Completing the square for a quartic potential on the half-line

(a) A particle on the half-line x > 0, with ψ(0) = 0, has H = −d²/dx² + V with V = 4x⁴ + x²/2 − 2x (ħ²/2m = 1). E₀ is its lowest energy. Bound E₀ from below by factorizing H, and from above by a trial state.
(b) As in (a), with V = 4x⁴ + 2x² − 2x.
(c) As in (a), with V = 4x⁴ + 9x² − 2x.

Bounds are rounded outwards (lower ones down, upper ones up). Gaps, and the percentages by which bounds miss, come from the rounded numbers as printed.

(a) Writing ψ = xf(x) makes f a radial function in 3 dimensions, with ∇²f = f″ + 2f′/x and weight x².

For real W(x), integrating ‖f′ + Wf‖² by parts gives H = A†A + U, with A = d/dx + W and U = V + div W − W², where div W = W′ + 2W/x (it is enough to treat f that vanish near x = 0). As A†A ≥ 0, E₀ ≥ inf U, and a number lies under U if the difference can be written with no negative term.

With W = ax, U = 4x⁴ + (1/2 − a²)x² − 2x + 3a, and inf U is largest near a = 2.19. For W = 2x,
  div W = 6 and W² = 4x²
  U = 4x⁴ − 7x²/2 − 2x + 6
  U − 15/4 = 4x⁴ − 7x²/2 − 2x + 9/4 = (x − 3/4)²(4x² + 6x + 5/4) + 2(x − 7/8)² + 1/64 ≥ 0
so E₀ ≥ 15/4 = 3.75.

With W = bx² + ax, U = (4 − b²)x⁴ − 2abx³ + (1/2 − a²)x² + (4b − 2)x + 3a, and inf U is largest near a = 1.54 and b = 0.992. For W = x² + 25x/16,
  div W = 4x + 75/16 and W² = x⁴ + 25x³/8 + 625x²/256
  U = 3x⁴ − 25x³/8 − 497x²/256 + 2x + 75/16
  U − 183/40 = 3x⁴ − 25x³/8 − 497x²/256 + 2x + 9/80 = x(x − 19/20)²(3x + 103/40) + (1559/6400)(x − 2/3)² + 41x/48000 + 61/14400 ≥ 0
so E₀ ≥ 183/40 = 4.575.

With W = kx² + bx + a, U = (4 − k²)x⁴ − 2bkx³ + (−2ak − b² + 1/2)x² + (−2ab + 4k − 2)x + 3b − a² + 2a/x, and inf U is largest near a = 0.170, b = 0.936 and k = 1.51. For W = 3x²/2 + 19x/20 + 13/80,
  div W = 6x + 57/20 + 13/(40x) and W² = 9x⁴/4 + 57x³/20 + 139x²/100 + 247x/800 + 169/6400
  U = 7x⁴/4 − 57x³/20 − 89x²/100 + 2953x/800 + 18071/6400 + 13/(40x)
  x(U − 193/40) = 7x⁵/4 − 57x⁴/20 − 89x³/100 + 2953x²/800 − 12809x/6400 + 13/40 = (x − 1)²[(x − 2/5)²(7x/4 + 143919/71680) + (605/14336)(x − 82/275)²] + 73x³/6400 + 43x²/3200 ≥ 0
so E₀ ≥ 193/40 = 4.825.

Upper bound. The mean energy of any trial state is at least E₀. The state f = e^(−a²x²/2) has ⟨xⁿ⁺²⟩/⟨xⁿ⟩ = (n + 3)/(2a²) and ⟨x⟩ = 2/(√π·a), and kinetic energy 3a²/2. So ⟨H⟩ = 3a²/2 + 15/a⁴ + 3/(4a²) − 4/(√π·a), which has a minimum near a = 1.62, and a = 5/3 gives E₀ ≤ 25/6 + 243/125 + 27/100 − 12/(5√π) < 5.027.

So 4.825 ≤ E₀ ≤ 5.027, a gap of 3.6% of the zero-point energy (5.54). Numerically (uncertified) E₀ ≈ 4.9044. On the same scale the lower bounds 3.750, 4.575 and 4.825 miss it by 21%, 5.9% and 1.4%, and the upper by 2.2%. In the numerical state, and for the last W, ⟨A†A⟩ makes up 1% of E₀ − 193/40 and ⟨U − 193/40⟩ the other 99%.

(b) With W = ax, U = 4x⁴ + (2 − a²)x² − 2x + 3a, and inf U is largest near a = 2.40. For W = 5x/2,
  div W = 15/2 and W² = 25x²/4
  U = 4x⁴ − 17x²/4 − 2x + 15/2
  U − 19/4 = 4x⁴ − 17x²/4 − 2x + 11/4 = (x − 5/6)²(4x² + 828x/125 + 99/25) + 16x³/375 + 47x²/900 ≥ 0
so E₀ ≥ 19/4 = 4.75.

With W = bx² + ax, U = (4 − b²)x⁴ − 2abx³ + (2 − a²)x² + (4b − 2)x + 3a, and inf U is largest near a = 1.84 and b = 0.912. For W = 5x²/6 + 11x/6,
  div W = 10x/3 + 11/2 and W² = 25x⁴/36 + 55x³/18 + 121x²/36
  U = 119x⁴/36 − 55x³/18 − 49x²/36 + 4x/3 + 11/2
  U − 82/15 = (x − 4/5)²(119x²/36 + 425x/192 + 5/96) + 19x³/960 + 31x²/2400 ≥ 0
so E₀ ≥ 82/15 > 5.46.

Upper bound. The state f = e^(−a²x²/2) has ⟨xⁿ⁺²⟩/⟨xⁿ⟩ = (n + 3)/(2a²) and ⟨x⟩ = 2/(√π·a), and kinetic energy 3a²/2. So ⟨H⟩ = 3a²/2 + 15/a⁴ + 3/a² − 4/(√π·a), which has a minimum near a = 1.67, and a = 5/3 gives E₀ ≤ 25/6 + 243/125 + 27/25 − 12/(5√π) < 5.84.

So 5.46 ≤ E₀ ≤ 5.84, a gap of 6.2% of the zero-point energy (6.15). Numerically (uncertified) E₀ ≈ 5.758. On the same scale the lower bounds 4.75 and 5.46 miss it by 16% and 4.8%, and the upper by 1.3%. In the numerical state, and for the last W, ⟨A†A⟩ makes up 8% of E₀ − 82/15 and ⟨U − 82/15⟩ the other 92%.

(c) With W = ax, U = 4x⁴ + (9 − a²)x² − 2x + 3a, and inf U is largest near a = 3.33. For W = 7x/2,
  div W = 21/2 and W² = 49x²/4
  U = 4x⁴ − 13x²/4 − 2x + 21/2
  U − 42/5 = 4x⁴ − 13x²/4 − 2x + 21/10 = 4(x² − 3/5)² + (31/20)(x − 20/31)² + 23/1550 ≥ 0
so E₀ ≥ 42/5 = 8.4.

With W = bx² + ax, U = (4 − b²)x⁴ − 2abx³ + (9 − a²)x² + (4b − 2)x + 3a, and inf U is largest near a = 2.98 and b = 0.682. For W = 11x²/16 + 3x,
  div W = 11x/4 + 9 and W² = 121x⁴/256 + 33x³/8 + 9x²
  U = 903x⁴/256 − 33x³/8 + 3x/4 + 9
  U − 5574/625 = 903x⁴/256 − 33x³/8 + 3x/4 + 51/625 = (x − 4/5)²(903x²/256 + 477x/320 + 51/400) + 9x³/320 ≥ 0
so E₀ ≥ 5574/625 > 8.918.

Upper bound. The state f = e^(−a²x²/2) has ⟨xⁿ⁺²⟩/⟨xⁿ⟩ = (n + 3)/(2a²) and ⟨x⟩ = 2/(√π·a), and kinetic energy 3a²/2. So ⟨H⟩ = 3a²/2 + 15/a⁴ + 27/(2a²) − 4/(√π·a), which has a minimum near a = 1.90, and a = 15/8 gives E₀ ≤ 675/128 + 4096/3375 + 96/25 − 32/(15√π) < 9.124.

So 8.918 ≤ E₀ ≤ 9.124, a gap of 2.2% of the zero-point energy (9.20). Numerically (uncertified) E₀ ≈ 9.0916. On the same scale the lower bounds 8.400 and 8.918 miss it by 7.5% and 1.9%, and the upper by 0.35%. In the numerical state, and for the last W, ⟨A†A⟩ makes up 2% of E₀ − 5574/625 and ⟨U − 5574/625⟩ the other 98%.